Counting pairs by their shells: a lower bound on the ground-state energy of Ba³⁹⁺

In Ba³⁹⁺, 17 electrons move around a fixed nucleus of charge Z = 56. In atomic units their nonrelativistic Hamiltonian is H = Σ h_i + Σ 1/r_ij, with h = −½∇² − Z/r and the second sum over the 136 pairs. We bound the ground-state energy E in the continuum, by reducing H to a function of how many electrons are in each hydrogenic shell. Working is shown rounded, but the final bounds have been verified in exact and interval arithmetic. Bounds on E are rounded outwards, and the windows between them come from the printed numbers. Some other working uses unrounded values, so its last digits may not match, and a number printed as zero may only be small.

The shells K, L, M, N, O, … of h have n = 1, 2, 3, 4, 5, …, levels −1568/n², and room for 2n² electrons. An electron in the continuum has h ≥ 0, so it does no better than one in a high shell. Without any repulsion the lowest occupation is K²L⁸M⁷, with the energy −1568(2 + 8/4 + 7/9) = −7491.6. From above, the hydrogenic state 1s² 2s² 2p⁶ 3s² 3p⁵ ²P° adds a repulsion of 928.1. Its orbitals do better with the separate charges 55.6 for 1s, 53.9 for 2s, 52.1 for 2p, 50.9 for 3s and 48.7 for 3p, made orthogonal in order of n, and give E ≤ −6608.2.

A constant repulsion for each type of pair
Name a pair's type A by its two shells, and let Π_A project on the antisymmetric pair states of that type. Let r_A be the largest eigenvalue of r₁₂ within A, and c_AB the norm of its block between A and B. If a state has parts a and b of those types, then with any positive weights y, 2|a||b| ≤ (y_B/y_A)|a|² + (y_A/y_B)|b|². So on any chosen set of types, the matrix of r₁₂ is at most Σ d_A Π_A, with d_A = r_A + Σ c_AB y_B/y_A summed over the other chosen types. Bazley's inequality says that 1/r₁₂ is at least the inverse of that matrix. So 1/r₁₂ ≥ Σ Π_A/d_A, and pairs of the other types keep no repulsion. Then E is at least the lowest energy of any occupation of the shells. Electrons beyond the shells of those types do best to fill the next shells in order, so we consider only occupations in which they do. Each type that we add raises the d of the others.

We quote r and c for Z = 1, rounded up, so that a pair's repulsion is Z/d. Roughly, r² is the sum of the two shells' mean square radii, and the root mean square radius of an s orbital is n√((5n² + 1)/2), or 1.73 for K, 6.48 for L, 14.4 for M and 25.5 for N. If only one occupation mattered, with p_A pairs of type A, the best y_A would be proportional to √p_A/d_A. For each try we optimize the weights against all occupations, to two digits and between 0.000001 and 1.

To choose which types to try at each step, we take the four lowest occupations, less any that lie above the lowest by more than 3% of the window between our two bounds. We rank the types that keep no repulsion in them by their total number of pairs divided by √(n⁴ + n′⁴), a rough measure of r for the shells n and n′. We try adding each of the top three, and the top two together, as far as there are that many. We stop when nothing is left to try, or when every try gains under 0.6% of the window (1.2% if it adds two types).

Start
Take the types within the shells up to L.
type | r | c to the types above | y
KK | 2.19 | – | 0.44
KL | 6.27 | 0.64 | 1
LL | 9.71 | 0.25, 0.88 | 0.9
The lowest occupation is K²L⁸M⁷, at −7491.6 + 56(1/4.16 + 16/7.34 + 28/10.81) = −7211.0. Next come K²L⁷M⁸ at −7044.8 and K²L⁶M⁹ at −6873.3. In K²L⁸M⁷ the couplings cost most for KL, whose d is 6.27 + (0.64·0.44 + 0.88·0.9)/1 = 7.34.

Step 1
In K²L⁸M⁷, the pairs that keep no repulsion are 14 KM, 56 LM and 21 MM.

When both of a type's shells are full, each of its pair states is occupied exactly once, so the mean eigenvalue of r₁₂ can replace the largest. That follows from keeping the block of r₁₂ as a matrix and using the convexity of 1/x. The means are 5.55 for KL and 7.72 for LL.

Some couplings are forbidden by the Pauli principle. In K²L⁸M⁷, a pair of type KL can't become LL. A pair's set of types may depend on the other electrons' shells, since those commute with everything that acts on the pair. So we can leave out any type for which they leave no room, and its coupling with it. An outer type then pays nothing for its coupling to a full inner shell, so the weights should fall steeply outwards, until an occupation with an inner hole comes down level with the lowest.
try | r | lowest occupations, within 0.9 | gain
add KM | 13.62 | K²L⁸M⁷ | 26.4
add LM | 16.81 | K²L⁸M⁷ | 124.6
add MM | 23.32 | K²L⁸M⁷ | 36.2
add LM and MM | 16.81 and 23.32 | K²L⁸M⁷ | 146.2
use the means | – | K²L⁸M⁷ | 46.4
drop the forbidden couplings | – | K²L⁸M⁷ | 49.4
Going by the gain for each type added, we add LM. Of the chosen types, it couples most to LL (c = 2.49) and KL (c = 0.42). The weights become 0.43 for KK, 1 for KL, 0.74 for LL and 0.69 for LM. The lowest occupation is K²L⁸M⁷, at −7491.6 + 56(1/4.37 + 16/7.49 + 28/13.37 + 56/20.19) = −7086.4. Next come K²L⁸M⁶N at −7032.4 and K²L⁸M⁵N² at −6978.3.

Step 2
In K²L⁸M⁷, the pairs that keep no repulsion are 14 KM and 21 MM.
try | r | lowest occupations, within 0.9 | gain
add KM | 13.62 | K²L⁸M⁷ | 22.3
add MM | 23.32 | K²L⁸M⁷ | 21.6
add KM and MM | 13.62 and 23.32 | K²L⁸M⁷ | 43.3
use the means | – | K²L⁸M⁷ | 34.7
drop the forbidden couplings | – | K²L⁸M⁷ and K²L⁷M⁸ | 110.3
So we drop the forbidden couplings. The weights become 1 for KK, 0.02 for KL, 0.00004 for LL and 0.000001 for LM. The lowest occupation is K²L⁸M⁷, at −7491.6 + 56(1/2.19 + 16/6.27 + 28/9.77 + 56/16.81) = −6976.1. Next come K²L⁷M⁸ at −6976.1 and K²L⁸M⁶N at −6926.5.

Step 3
In K²L⁸M⁷, the pairs that keep no repulsion are 14 KM and 21 MM.
try | r | lowest occupations, within 0.9 | gain
add KM | 13.62 | K²L⁸M⁷ and K²L⁷M⁸ | 53.8
add MM | 23.32 | K²L⁸M⁷ and K²L⁷M⁸ | 47.4
add KM and MM | 13.62 and 23.32 | K²L⁸M⁷ and K²L⁷M⁸ | 99.3
use the means | – | K²L⁸M⁷ and K²L⁷M⁸ | 53.6
Going by the gain for each type added, we add KM. Of the chosen types, it couples most to KL (c = 1.82) and LM (c = 0.71). The weights become 1 for KK, 0.0058 for KL, 0.000009 for LL, 0.000044 for KM and 0.000001 for LM. The lowest occupation is K²L⁸M⁷, at −7491.6 + 56(1/2.19 + 16/6.28 + 28/9.99 + 14/13.62 + 56/16.81) = −6922.3. Next come K²L⁷M⁸ at −6922.3 and K²L⁸M⁶N at −6880.9.

Step 4
In K²L⁸M⁷, the pairs that keep no repulsion are 21 MM.
try | r | lowest occupations, within 0.9 | gain
add MM | 23.32 | K²L⁸M⁷ and K²L⁷M⁸ | 45.5
use the means | – | K²L⁸M⁷ and K²L⁷M⁸ | 47.3
So we use the means. The weights become 1 for KK, 0.0039 for KL, 0.0000045 for LL, 0.00031 for KM and 0.000001 for LM. The lowest occupation is K²L⁸M⁷, at −7491.6 + 56(1/2.19 + 16/5.69 + 28/8.27 + 14/13.62 + 56/16.81) = −6875.0. Next come K²L⁷M⁸ at −6875.0 and K²L⁸M⁶N at −6833.7. In K²L⁸M⁷ the couplings cost most for LL, whose d is 7.72 + (2.49·0.000001)/0.0000045 = 8.27.

Step 5
In K²L⁸M⁷, the pairs that keep no repulsion are 21 MM.
try | r | lowest occupations, within 0.9 | gain
add MM | 23.32 | K²L⁸M⁷ and K²L⁷M⁸ | 42.4
So we add MM. Of the chosen types, it couples most to LM (c = 2.76) and LL (c = 1.26). The weights become 1 for KK, 0.0094 for KL, 0.000026 for LL, 0.00098 for KM, 0.0000062 for LM and 0.000001 for MM. The lowest occupation is K²L⁸M⁷, at −7491.6 + 56(1/2.19 + 16/5.74 + 28/8.36 + 14/13.62 + 56/17.26 + 21/23.32) = −6832.6. Next come K²L⁷M⁸ at −6832.5 and K²L⁸M⁶N at −6805.0.

The proof
These are the types that we have chosen.
type | r | c to the types above | y
KK | 2.19 | – | 1
KL | 6.27 | 0.64 | 0.0094
LL | 9.71 | 0.25, 0.88 | 0.000026
KM | 13.62 | 0.27, 1.82, 0.41 | 0.00098
LM | 16.81 | 0.16, 0.42, 2.49, 0.71 | 0.0000062
MM | 23.32 | 0.05, 0.16, 1.26, 0.40, 2.76 | 0.000001
There are finitely many occupations to compare, and K²L⁸M⁷ is the lowest of them all. So −6832.7 ≤ E ≤ −6608.2, a window of 224.5.

Where the repulsion went
The hydrogenic state's repulsion is 928.1. Replacing ⟨1/r₁₂⟩ by 1/⟨r₁₂⟩ in each of its pair states leaves 743.9. Using one distance for each type leaves 684.7. Paying for the couplings leaves 658.9.

A second case, with the same method and notation
In Ba²⁶⁺, 30 electrons move around a fixed nucleus of charge Z = 56. In atomic units their nonrelativistic Hamiltonian is H = Σ h_i + Σ 1/r_ij, with h = −½∇² − Z/r and the second sum over the 435 pairs. We bound the ground-state energy E in the continuum, by reducing H to a function of how many electrons are in each hydrogenic shell.

The shells K, L, M, N, O, … of h have n = 1, 2, 3, 4, 5, …, levels −1568/n², and room for 2n² electrons. Without any repulsion the lowest occupation is K²L⁸M¹⁸N², with the energy −1568(2 + 8/4 + 18/9 + 2/16) = −9604. From above, the hydrogenic state 1s² 2s² 2p⁶ 3s² 3p⁶ 3d¹⁰ 4s² ¹S adds a repulsion of 2279. Its orbitals do better with the separate charges 55.5 for 1s, 53.7 for 2s, 51.8 for 2p, 50 for 3s, 46.2 for 3p, 41.3 for 3d and 44.6 for 4s, made orthogonal in order of n, and give E ≤ −7540.

We quote r and c for Z = 1, rounded up, so that a pair's repulsion is Z/d. Roughly, r² is the sum of the two shells' mean square radii, and the root mean square radius of an s orbital is n√((5n² + 1)/2), or 1.73 for K, 6.48 for L, 14.4 for M, 25.5 for N and 39.7 for O.

Start
Take the types that occur in K²L⁸M¹⁸N².
type | r | c to the types above | y
KK | 2.19 | – | 0.36
KL | 6.27 | 0.64 | 0.76
LL | 9.71 | 0.25, 0.88 | 0.49
KM | 13.62 | 0.27, 1.82, 0.41 | 0.57
LM | 16.81 | 0.16, 0.42, 2.49, 0.71 | 1
MM | 23.32 | 0.05, 0.16, 1.26, 0.40, 2.76 | 0.74
KN | 24.07 | 0.17, 0.77, 0.20, 3.78, 0.36, 0.16 | 0.0031
LN | 26.99 | 0.10, 0.24, 1.05, 0.44, 3.80, 1.84, 0.73 | 0.022
MN | 33.43 | 0.05, 0.12, 0.78, 0.21, 1.65, 5.37, 0.30, 2.25 | 0.13
NN | 42.95 | 0.02, 0.05, 0.26, 0.11, 0.64, 3.13, 0.25, 1.17, 5.63 | 0.000001
The lowest occupation is K²L⁸M¹⁸N², at −9604 + 56(1/4.88 + 16/9.24 + 28/18.98 + 36/18.42 + 144/21.15 + 153/29.38 + 4/1131.32 + 16/319.72 + 36/81.78 + 1/3949957.95) = −8603. Next come K²L⁸M¹⁸NO at −8582 and K²L⁸M¹⁷N³ at −8575. In K²L⁸M¹⁸N² the couplings cost most for LM, whose d is 16.81 + (0.16·0.36 + 0.42·0.76 + 2.49·0.49 + 0.71·0.57 + 2.76·0.74 + 0.36·0.0031 + 3.80·0.022 + 1.65·0.13 + 0.64·0.000001)/1 = 21.15.

Step 1
In K²L⁸M¹⁸NO, the pairs that keep no repulsion are 2 KO, 8 LO, 18 MO and 1 NO.

When both of a type's shells are full, each of its pair states is occupied exactly once, so the mean eigenvalue of r₁₂ can replace the largest. The means are 5.55 for KL, 7.72 for LL, 11.62 for KM, 12.74 for LM and 16.51 for MM.

Some couplings are forbidden by the Pauli principle. In K²L⁸M¹⁸N², a pair of type NN can't become MN.
try | r | lowest occupations, within 2 | gain
add KO | 37.54 | K²L⁸M¹⁸N² | 0
add LO | 40.34 | K²L⁸M¹⁸N² | 0
add MO | 46.49 | K²L⁸M¹⁸N² | 0
add LO and MO | 40.34 and 46.49 | K²L⁸M¹⁸N² | 0
use the means | – | K²L⁸M¹⁷N³ | 53
drop the forbidden couplings | – | K²L⁸M¹⁷N³ and K²L⁷M¹⁷N⁴ | 310
So we drop the forbidden couplings. The weights become 1 for KK, 0.036 for KL, 0.00027 for LL, 0.01 for KM, 0.00016 for LM, 0.000056 for MM, 0.00092 for KN, 0.000021 for LN, 0.000017 for MN and 0.000001 for NN. The lowest occupation is K²L⁸M¹⁷N³, at −9528 + 56(1/2.19 + 16/6.80 + 28/11.32 + 34/13.97 + 136/18.45 + 136/25.01 + 6/65.16 + 24/57.82 + 51/51.45 + 3/138.66) = −8293. Next come K²L⁷M¹⁷N⁴ at −8293 and K²L⁸M¹⁷N²O at −8287. In K²L⁸M¹⁷N³ the couplings cost most for LM, whose d is 16.81 + (2.76·0.000056 + 3.80·0.000021 + 1.65·0.000017 + 0.64·0.000001)/0.00016 = 18.45.

Step 2
In K²L⁸M¹⁷N²O, the pairs that keep no repulsion are 2 KO, 8 LO, 17 MO and 2 NO.
try | r | lowest occupations, within 2 | gain
add KO | 37.54 | K²L⁸M¹⁷N³ and K²L⁷M¹⁷N⁴ | 0
add LO | 40.34 | K²L⁸M¹⁷N³ and K²L⁷M¹⁷N⁴ | 0
add MO | 46.49 | K²L⁸M¹⁷N³ and K²L⁷M¹⁷N⁴ | 0
add LO and MO | 40.34 and 46.49 | K²L⁸M¹⁷N³ and K²L⁷M¹⁷N⁴ | −1
use the means | – | K²L⁸M¹⁷N³ and K²L⁷M¹⁷N⁴ | 27
A negative gain comes only from our limits on the weights, since a new type with y → 0 would cost nothing. So we use the means. The weights become 1 for KK, 0.025 for KL, 0.00015 for LL, 0.0092 for KM, 0.0001 for LM, 0.000049 for MM, 0.00094 for KN, 0.000014 for LN, 0.000015 for MN and 0.000001 for NN. The lowest occupation is K²L⁸M¹⁷N³, at −9528 + 56(1/2.19 + 16/6.25 + 28/9.56 + 34/14.01 + 136/18.95 + 136/25.03 + 6/61.07 + 24/56.63 + 51/51.35 + 3/127.40) = −8267. Next come K²L⁷M¹⁷N⁴ at −8266 and K²L⁸M¹⁷N²O at −8260. In K²L⁸M¹⁷N³ the couplings cost most for LM, whose d is 16.81 + (2.76·0.000049 + 3.80·0.000014 + 1.65·0.000015 + 0.64·0.000001)/0.0001 = 18.95.

Step 3
In K²L⁸M¹⁷N²O, the pairs that keep no repulsion are 2 KO, 8 LO, 17 MO and 2 NO.
try | r | lowest occupations, within 2 | gain
add LO | 40.34 | K²L⁷M¹⁷N⁴ and K²L⁸M¹⁷N³ | 0
add MO | 46.49 | K²L⁸M¹⁷N³ and K²L⁷M¹⁷N⁴ | −1
add NO | 56.08 | K²L⁸M¹⁷N³ and K²L⁷M¹⁷N⁴ | 0
add LO and MO | 40.34 and 46.49 | K²L⁷M¹⁷N⁴ and K²L⁸M¹⁷N³ | −1
Nothing here helps, so we stop.

The proof
These are the types that we have chosen.
type | r | c to the types above | y
KK | 2.19 | – | 1
KL | 6.27 | 0.64 | 0.025
LL | 9.71 | 0.25, 0.88 | 0.00015
KM | 13.62 | 0.27, 1.82, 0.41 | 0.0092
LM | 16.81 | 0.16, 0.42, 2.49, 0.71 | 0.0001
MM | 23.32 | 0.05, 0.16, 1.26, 0.40, 2.76 | 0.000049
KN | 24.07 | 0.17, 0.77, 0.20, 3.78, 0.36, 0.16 | 0.00094
LN | 26.99 | 0.10, 0.24, 1.05, 0.44, 3.80, 1.84, 0.73 | 0.000014
MN | 33.43 | 0.05, 0.12, 0.78, 0.21, 1.65, 5.37, 0.30, 2.25 | 0.000015
NN | 42.95 | 0.02, 0.05, 0.26, 0.11, 0.64, 3.13, 0.25, 1.17, 5.63 | 0.000001
There are finitely many occupations to compare, and K²L⁸M¹⁷N³ is the lowest of them all. So −8267 ≤ E ≤ −7540, a window of 727.

Where the repulsion went
The hydrogenic state's repulsion is 2279. Replacing ⟨1/r₁₂⟩ by 1/⟨r₁₂⟩ in each of its pair states leaves 1856. Using one distance for each type leaves 1820. Paying for the couplings leaves 1724. The occupation K²L⁸M¹⁷N³ then lies another 387 below K²L⁸M¹⁸N².

A third case, with the same method and notation
In Ba²⁵⁺, 31 electrons move around a fixed nucleus of charge Z = 56. In atomic units their nonrelativistic Hamiltonian is H = Σ h_i + Σ 1/r_ij, with h = −½∇² − Z/r and the second sum over the 465 pairs. We bound the ground-state energy E in the continuum, by reducing H to a function of how many electrons are in each hydrogenic shell.

The shells K, L, M, N, O, … of h have n = 1, 2, 3, 4, 5, …, levels −1568/n², and room for 2n² electrons. Without any repulsion the lowest occupation is K²L⁸M¹⁸N³, with the energy −1568(2 + 8/4 + 18/9 + 3/16) = −9702. From above, the hydrogenic state 1s² 2s² 2p⁶ 3s² 3p⁶ 3d¹⁰ 4s² 4p ²P° adds a repulsion of 2362. Its orbitals do better with the separate charges 55.5 for 1s, 53.7 for 2s, 51.8 for 2p, 50 for 3s, 46.3 for 3p, 41.2 for 3d, 44.5 for 4s and 41 for 4p, made orthogonal in order of n, and give E ≤ −7569.

Start
Take the types that occur in K²L⁸M¹⁸N³.
type | r | c to the types above | y
KK | 2.19 | – | 0.37
KL | 6.27 | 0.64 | 0.78
LL | 9.71 | 0.25, 0.88 | 0.5
KM | 13.62 | 0.27, 1.82, 0.41 | 0.58
LM | 16.81 | 0.16, 0.42, 2.49, 0.71 | 1
MM | 23.32 | 0.05, 0.16, 1.26, 0.40, 2.76 | 0.74
KN | 24.07 | 0.17, 0.77, 0.20, 3.78, 0.36, 0.16 | 0.036
LN | 26.99 | 0.10, 0.24, 1.05, 0.44, 3.80, 1.84, 0.73 | 0.08
MN | 33.43 | 0.05, 0.12, 0.78, 0.21, 1.65, 5.37, 0.30, 2.25 | 0.2
NN | 42.95 | 0.02, 0.05, 0.26, 0.11, 0.64, 3.13, 0.25, 1.17, 5.63 | 0.000001
The lowest occupation is K²L⁸M¹⁸N³, at −9702 + 56(1/4.90 + 16/9.27 + 28/19.08 + 36/18.70 + 144/21.54 + 153/30.07 + 6/122.76 + 24/110.02 + 54/65.62 + 3/4425042.95) = −8684. Next come K²L⁸M¹⁸N²O at −8669 and K²L⁸M¹⁸NO² at −8654. In K²L⁸M¹⁸N³ the couplings cost most for LM, whose d is 16.81 + (0.16·0.37 + 0.42·0.78 + 2.49·0.5 + 0.71·0.58 + 2.76·0.74 + 0.36·0.036 + 3.80·0.08 + 1.65·0.2 + 0.64·0.000001)/1 = 21.54.

Step 1
In K²L⁸M¹⁸N²O, the pairs that keep no repulsion are 2 KO, 8 LO, 18 MO and 2 NO.

When both of a type's shells are full, each of its pair states is occupied exactly once, so the mean eigenvalue of r₁₂ can replace the largest. The means are 5.55 for KL, 7.72 for LL, 11.62 for KM, 12.74 for LM and 16.51 for MM.

Some couplings are forbidden by the Pauli principle. In K²L⁸M¹⁸N³, a pair of type NN can't become MN.
try | r | lowest occupations, within 2 | gain
add KO | 37.54 | K²L⁸M¹⁸N³ | 0
add LO | 40.34 | K²L⁸M¹⁸N³ | 0
add MO | 46.49 | K²L⁸M¹⁸N³ | 0
add LO and MO | 40.34 and 46.49 | K²L⁸M¹⁸N³ | 0
use the means | – | K²L⁸M¹⁷N⁴ | 57
drop the forbidden couplings | – | K²L⁸M¹⁷N⁴ and K²L⁷M¹⁷N⁵ | 321
So we drop the forbidden couplings. The weights become 1 for KK, 0.025 for KL, 0.00013 for LL, 0.007 for KM, 0.000079 for LM, 0.000028 for MM, 0.00099 for KN, 0.000014 for LN, 0.00001 for MN and 0.000001 for NN. The lowest occupation is K²L⁸M¹⁷N⁴, at −9626 + 56(1/2.19 + 16/6.81 + 28/11.40 + 34/14.16 + 136/18.68 + 136/25.35 + 8/50.80 + 32/50.12 + 68/49.03 + 6/99.25) = −8363. Next come K²L⁷M¹⁷N⁵ at −8363 and K²L⁸M¹⁷N³O at −8360. In K²L⁸M¹⁷N⁴ the couplings cost most for LM, whose d is 16.81 + (2.76·0.000028 + 3.80·0.000014 + 1.65·0.00001 + 0.64·0.000001)/0.000079 = 18.68.

Step 2
In K²L⁸M¹⁷N³O, the pairs that keep no repulsion are 2 KO, 8 LO, 17 MO and 3 NO.
try | r | lowest occupations, within 2 | gain
add KO | 37.54 | K²L⁸M¹⁷N⁴ and K²L⁷M¹⁷N⁵ | 0
add LO | 40.34 | K²L⁸M¹⁷N⁴ and K²L⁷M¹⁷N⁵ | 0
add MO | 46.49 | K²L⁸M¹⁷N⁴ and K²L⁷M¹⁷N⁵ | −1
add LO and MO | 40.34 and 46.49 | K²L⁷M¹⁷N⁵ and K²L⁸M¹⁷N⁴ | −1
use the means | – | K²L⁷M¹⁷N⁵ and K²L⁸M¹⁷N⁴ | 26
A negative gain comes only from our limits on the weights, since a new type with y → 0 would cost nothing. So we use the means. The weights become 1 for KK, 0.018 for KL, 0.000076 for LL, 0.0065 for KM, 0.000052 for LM, 0.000025 for MM, 0.00099 for KN, 0.0000092 for LN, 0.0000096 for MN and 0.000001 for NN. The lowest occupation is K²L⁷M¹⁷N⁵, at −9332 + 56(1/2.20 + 14/6.97 + 21/11.64 + 34/19.24 + 119/22.77 + 136/31.93 + 10/62.92 + 35/59.62 + 85/59.09 + 10/141.04) = −8336. Next come K²L⁸M¹⁷N⁴ at −8336 and K²L⁸M¹⁷N³O at −8334. In K²L⁷M¹⁷N⁵ the couplings cost most for LM, whose d is 16.81 + (2.49·0.000076 + 2.76·0.000025 + 3.80·0.0000092 + 1.65·0.0000096 + 0.64·0.000001)/0.000052 = 22.77.

Step 3
In K²L⁸M¹⁷N³O, the pairs that keep no repulsion are 2 KO, 8 LO, 17 MO and 3 NO.
try | r | lowest occupations, within 2 | gain
add KO | 37.54 | K²L⁷M¹⁷N⁵ and K²L⁸M¹⁷N⁴ | 0
add LO | 40.34 | K²L⁸M¹⁷N⁴ and K²L⁷M¹⁷N⁵ | 0
add MO | 46.49 | K²L⁸M¹⁷N⁴ and K²L⁷M¹⁷N⁵ | −1
add LO and MO | 40.34 and 46.49 | K²L⁸M¹⁷N⁴ and K²L⁷M¹⁷N⁵ | −1
Nothing here helps, so we stop.

The proof
These are the types that we have chosen.
type | r | c to the types above | y
KK | 2.19 | – | 1
KL | 6.27 | 0.64 | 0.018
LL | 9.71 | 0.25, 0.88 | 0.000076
KM | 13.62 | 0.27, 1.82, 0.41 | 0.0065
LM | 16.81 | 0.16, 0.42, 2.49, 0.71 | 0.000052
MM | 23.32 | 0.05, 0.16, 1.26, 0.40, 2.76 | 0.000025
KN | 24.07 | 0.17, 0.77, 0.20, 3.78, 0.36, 0.16 | 0.00099
LN | 26.99 | 0.10, 0.24, 1.05, 0.44, 3.80, 1.84, 0.73 | 0.0000092
MN | 33.43 | 0.05, 0.12, 0.78, 0.21, 1.65, 5.37, 0.30, 2.25 | 0.0000096
NN | 42.95 | 0.02, 0.05, 0.26, 0.11, 0.64, 3.13, 0.25, 1.17, 5.63 | 0.000001
There are finitely many occupations to compare, and K²L⁷M¹⁷N⁵ is the lowest of them all. So −8337 ≤ E ≤ −7569, a window of 768.

Where the repulsion went
The hydrogenic state's repulsion is 2362. Replacing ⟨1/r₁₂⟩ by 1/⟨r₁₂⟩ in each of its pair states leaves 1923. Using one distance for each type leaves 1874. Paying for the couplings leaves 1753. The occupation K²L⁷M¹⁷N⁵ then lies another 387 below K²L⁸M¹⁸N³.

A fourth case, with the same method and notation
In Ba²¹⁺, 35 electrons move around a fixed nucleus of charge Z = 56. In atomic units their nonrelativistic Hamiltonian is H = Σ h_i + Σ 1/r_ij, with h = −½∇² − Z/r and the second sum over the 595 pairs. We bound the ground-state energy E in the continuum, by reducing H to a function of how many electrons are in each hydrogenic shell.

The shells K, L, M, N, O, … of h have n = 1, 2, 3, 4, 5, …, levels −1568/n², and room for 2n² electrons. Without any repulsion the lowest occupation is K²L⁸M¹⁸N⁷, with the energy −1568(2 + 8/4 + 18/9 + 7/16) = −10094. From above, the hydrogenic state 1s² 2s² 2p⁶ 3s² 3p⁶ 3d¹⁰ 4s² 4p⁵ ²P° adds a repulsion of 2715. Its orbitals do better with the separate charges 55.5 for 1s, 53.6 for 2s, 51.8 for 2p, 49.8 for 3s, 46.8 for 3p, 41 for 3d, 44 for 4s and 40.5 for 4p, made orthogonal in order of n, and give E ≤ −7670.

Start
Take the types that occur in K²L⁸M¹⁸N⁷.
type | r | c to the types above | y
KK | 2.19 | – | 0.37
KL | 6.27 | 0.64 | 0.8
LL | 9.71 | 0.25, 0.88 | 0.5
KM | 13.62 | 0.27, 1.82, 0.41 | 0.57
LM | 16.81 | 0.16, 0.42, 2.49, 0.71 | 1
MM | 23.32 | 0.05, 0.16, 1.26, 0.40, 2.76 | 0.71
KN | 24.07 | 0.17, 0.77, 0.20, 3.78, 0.36, 0.16 | 0.14
LN | 26.99 | 0.10, 0.24, 1.05, 0.44, 3.80, 1.84, 0.73 | 0.25
MN | 33.43 | 0.05, 0.12, 0.78, 0.21, 1.65, 5.37, 0.30, 2.25 | 0.42
NN | 42.95 | 0.02, 0.05, 0.26, 0.11, 0.64, 3.13, 0.25, 1.17, 5.63 | 0.066
The lowest occupation is K²L⁸M¹⁸N⁷, at −10094 + 56(1/5.05 + 16/9.36 + 28/19.81 + 36/19.74 + 144/22.55 + 153/32.77 + 14/50.73 + 56/55.93 + 126/50.25 + 21/130.75) = −8966. Next come K²L⁸M¹⁸N⁶O at −8963 and K²L⁸M¹⁸N⁵O² at −8961. In K²L⁸M¹⁸N⁷ the couplings cost most for LM, whose d is 16.81 + (0.16·0.37 + 0.42·0.8 + 2.49·0.5 + 0.71·0.57 + 2.76·0.71 + 0.36·0.14 + 3.80·0.25 + 1.65·0.42 + 0.64·0.066)/1 = 22.55.

Step 1
In K²L⁸M¹⁸N⁶O, the pairs that keep no repulsion are 2 KO, 8 LO, 18 MO and 6 NO.

When both of a type's shells are full, each of its pair states is occupied exactly once, so the mean eigenvalue of r₁₂ can replace the largest. The means are 5.55 for KL, 7.72 for LL, 11.62 for KM, 12.74 for LM and 16.51 for MM.

Some couplings are forbidden by the Pauli principle. In K²L⁸M¹⁸N⁷, a pair of type NN can't become MN.
try | r | lowest occupations, within 3 | gain
add LO | 40.34 | K²L⁸M¹⁸N⁷ and K²L⁸M¹⁸N⁶O | 0
add MO | 46.49 | K²L⁸M¹⁸N⁷ and K²L⁸M¹⁸N⁶O | 0
add NO | 56.08 | K²L⁸M¹⁸N⁷ and K²L⁸M¹⁸N⁶O | 0
add LO and MO | 40.34 and 46.49 | K²L⁸M¹⁸N⁷ and K²L⁸M¹⁸N⁶O | 0
use the means | – | K²L⁸M¹⁷N⁸, K²L⁸M¹⁷N⁷O and K²L⁸M¹⁷N⁶O² | 67
drop the forbidden couplings | – | K²L⁸M¹⁷N⁴O⁴, K²L⁷M¹⁷N⁹, K²L⁸M¹⁷N³O⁵ and 4 more | 342
So we drop the forbidden couplings. The weights become 1 for KK, 0.015 for KL, 0.000049 for LL, 0.0047 for KM, 0.000031 for LM, 0.000012 for MM, 0.00089 for KN, 0.0000067 for LN, 0.0000057 for MN and 0.000001 for NN. The lowest occupation is K²L⁸M¹⁷N⁴O⁴, at −9877 + 56(1/2.19 + 16/6.89 + 28/11.52 + 34/14.34 + 136/19.02 + 136/26.13 + 8/44.03 + 32/46.66 + 68/45.72 + 6/75.04) = −8624. Next come K²L⁷M¹⁷N⁹ at −8624 and K²L⁸M¹⁷N³O⁵ at −8624. In K²L⁸M¹⁷N⁴O⁴ the couplings cost most for LM, whose d is 16.81 + (2.76·0.000012 + 3.80·0.0000067 + 1.65·0.0000057 + 0.64·0.000001)/0.000031 = 19.02.

Step 2
In K²L⁸M¹⁷N⁴O⁴, the pairs that keep no repulsion are 8 KO, 32 LO, 68 MO, 16 NO and 6 OO.
try | r | lowest occupations, within 3 | gain
add LO | 40.34 | K²L⁷M¹⁷N⁹, K²L⁸M¹⁷N⁶O², K²L⁸M¹⁷N⁷O and 3 more | 4
add MO | 46.49 | K²L⁷M¹⁷N⁹, K²L⁸M¹⁷N⁷O, K²L⁸M¹⁷N⁶O² and 3 more | 6
add NO | 56.08 | K²L⁷M¹⁷N⁹, K²L⁸M¹⁷O⁸, K²L⁸M¹⁷NO⁷ and 7 more | 2
add LO and MO | 40.34 and 46.49 | K²L⁸M¹⁷N⁷O, K²L⁷M¹⁷N⁹, K²L⁸M¹⁷N⁶O² and 3 more | 6
use the means | – | K²L⁷M¹⁷N⁹, K²L⁸M¹⁷N³O⁵, K²L⁸M¹⁷N⁴O⁴ and 3 more | 26
So we use the means. The weights become 1 for KK, 0.011 for KL, 0.000028 for LL, 0.0041 for KM, 0.000019 for LM, 0.0000099 for MM, 0.00085 for KN, 0.0000043 for LN, 0.0000048 for MN and 0.000001 for NN. The lowest occupation is K²L⁷M¹⁷N⁹, at −9724 + 56(1/2.20 + 14/7.01 + 21/11.70 + 34/19.29 + 119/23.23 + 136/32.34 + 18/52.28 + 63/53.40 + 153/54.23 + 36/87.17) = −8598. Next come K²L⁸M¹⁷N³O⁵ at −8598 and K²L⁸M¹⁷N⁴O⁴ at −8598. In K²L⁷M¹⁷N⁹ the couplings cost most for LM, whose d is 16.81 + (2.49·0.000028 + 2.76·0.0000099 + 3.80·0.0000043 + 1.65·0.0000048 + 0.64·0.000001)/0.000019 = 23.23.

Step 3
In K²L⁸M¹⁷N³O⁵, the pairs that keep no repulsion are 10 KO, 40 LO, 85 MO, 15 NO and 10 OO.
try | r | lowest occupations, within 3 | gain
add LO | 40.34 | K²L⁷M¹⁷N⁹, K²L⁸M¹⁷N⁵O³, K²L⁸M¹⁷N⁶O² and 4 more | 3
add MO | 46.49 | K²L⁷M¹⁷N⁹, K²L⁸M¹⁷N⁷O, K²L⁸M¹⁷N⁶O² and 3 more | 4
add NO | 56.08 | K²L⁷M¹⁷N⁹, K²L⁸M¹⁷N⁶O², K²L⁸M¹⁷N⁵O³ and 7 more | 1
add LO and MO | 40.34 and 46.49 | K²L⁸M¹⁷N⁷O, K²L⁷M¹⁷N⁹, K²L⁸M¹⁷N⁶O² and 3 more | 4
The gain is small, so we stop.

The proof
These are the types that we have chosen.
type | r | c to the types above | y
KK | 2.19 | – | 1
KL | 6.27 | 0.64 | 0.011
LL | 9.71 | 0.25, 0.88 | 0.000028
KM | 13.62 | 0.27, 1.82, 0.41 | 0.0041
LM | 16.81 | 0.16, 0.42, 2.49, 0.71 | 0.000019
MM | 23.32 | 0.05, 0.16, 1.26, 0.40, 2.76 | 0.0000099
KN | 24.07 | 0.17, 0.77, 0.20, 3.78, 0.36, 0.16 | 0.00085
LN | 26.99 | 0.10, 0.24, 1.05, 0.44, 3.80, 1.84, 0.73 | 0.0000043
MN | 33.43 | 0.05, 0.12, 0.78, 0.21, 1.65, 5.37, 0.30, 2.25 | 0.0000048
NN | 42.95 | 0.02, 0.05, 0.26, 0.11, 0.64, 3.13, 0.25, 1.17, 5.63 | 0.000001
There are finitely many occupations to compare, and K²L⁷M¹⁷N⁹ is the lowest of them all. So −8599 ≤ E ≤ −7670, a window of 929.

Where the repulsion went
The hydrogenic state's repulsion is 2715. Replacing ⟨1/r₁₂⟩ by 1/⟨r₁₂⟩ in each of its pair states leaves 2204. Using one distance for each type leaves 2103. Paying for the couplings leaves 1940. The occupation K²L⁷M¹⁷N⁹ then lies another 445 below K²L⁸M¹⁸N⁷.